Stark shift of fluoroethylene at 120 kV/cm

Treat fluoroethylene (SMILES C=CF) as a rigid rotor with principal axes a, b and c, ignoring nuclear spin. Its calculated dipole (B3LYP/def2-SVPD) is 1.22 D along the a axis and 0.68 D along the b axis. With no angular momentum about the field, a state is a function of the field's direction n = (x, y, z) in the frame (a, b, c). In GHz, with its rounded rotational constants, a coupling of 0.5034 per D·kV/cm and L = −i n×∇ on the unit sphere,

H = 65.6 L_x² + 10.6 L_y² + 9.1 L_z² − 73.7x − 41.1y.

Bound its lowest eigenvalue E, and how well 120 kV/cm orients the dipole. All claims are about this model, not about experiment.

Bounds, including derived ones and any figure marked "at least", are rounded outwards (lower ones down, upper ones up), and the field term's minimum is rounded down. Gaps and percentages come from the printed bounds.

The field term alone gives E ≥ −84.3855. To use the kinetic energy, take Barta's bound E ≥ min Hψ/ψ with ψ = exp(k·n). The linear part of this local energy is (19.7k_x − 73.7)x + (74.7k_y − 41.1)y, when k_z = 0, and the rest is −65.6(n×k)_x² − 10.6(n×k)_y² − 9.1(n×k)_z². Cancelling the linear part, with k ≈ (3.74, 0.55, 0), proves E ≥ −169, worse than before. The better choice k = (1.45, 0.37, 0) has

Hψ/ψ ≈ −45.135x − 13.461y − 1.246x² + 9.764xy − 19.133y² − 31.267z².

Add 31.27(x² + y² + z² − 1), which is zero, and complete the squares:

30.02(x + 0.1626y − 0.7516)² + 11.34(y − 0.2698)² + 0.00286z² − 49.059.

Done in exact fractions, this gives E ≥ −49.06.

From above, k = (1.8, 0.43, 0) has |⟨n⟩| = coth 2|k| − 1/(2|k|) = 0.731045, with |k| = 1.85065, and energy (0.731045/1.85065)(9.85·1.8² + 37.35·0.43² − 73.7·1.8 − 41.1·0.43). Hence E ≤ −44.04.

For a convergent ladder, keep the spherical harmonics up to J, and within the rest replace the field term by its minimum, about −84.3855. That lowers H and leaves only shell J + 1 coupled; higher shells lie above 9.1(J + 2)(J + 3) − 84.3855. At J = 0 the coupled levels solve E = −73.7²/[3(−64.69 − E)] − 41.1²/[3(−9.69 − E)], the rest of shell 1 lies at −8.19, and the bound is the least of all these.

J | lower | Ritz (upper) | gap/|E| | time
0 | −88 | 0 | 199% | 4 ms
1 | −60 | −36 | 54% | 6 ms
2 | −44.9 | −43.6 | 2.9% | 5 ms
3 | −44.271 | −44.235 | 0.081% | 6 ms
4 | −44.25994 | −44.25941 | 0.0012% | 7 ms
5 | −44.259830 | −44.259825 | 1.1×10⁻⁵% | 10 ms

So the exponentials miss E by 11% from below and 0.50% from above, and the ladder passes them at J = 2 and J = 3. Second-order perturbation theory, −(73.7²/19.7 + 41.1²/74.7)/3 = −99.4, is too low by at least 55. Harmonic libration about the field, with quanta 39.19 and 63.17, gives half their sum less 84.3855, or −33.21, too high by at least 11. Taken alone, the dipole along a gives [−40.729, −40.728] and the dipole along b gives [−7.1402, −7.1401]; their sum is too low by at least 3.6.

E is concave in the field, and its slope against the relative field is −√(73.7² + 41.1²)⟨cos⟩, for the angle between dipole and field. At 118.8 and 121.2 kV/cm it is at least −43.6639 and −44.857, against at most −44.2598 midway. So (−43.6639 + 44.2598)/0.01 ≤ √(73.7² + 41.1²)⟨cos⟩ ≤ (−44.2598 + 44.857)/0.01, and for fluoroethylene ⟨cos⟩ lies in [0.7061, 0.7078]. The last Ritz state has ⟨n⟩ = (0.714, 0.172, 0), uncertified, for a dipole along (0.873, 0.487, 0). The next eigenvalue of this H, 19.7 above E without a field, lies in [14.44312, 14.44342] by the last row's matrices, which is 58.7029 to 58.7033 above it.

Gaps and ratios use the printed bounds unless stated. Intermediate decimals and uncertified values are each rounded from full precision, but the libration estimate uses the printed ones. The comparisons with E use the table's best bounds, which are tighter than the worked exponentials'.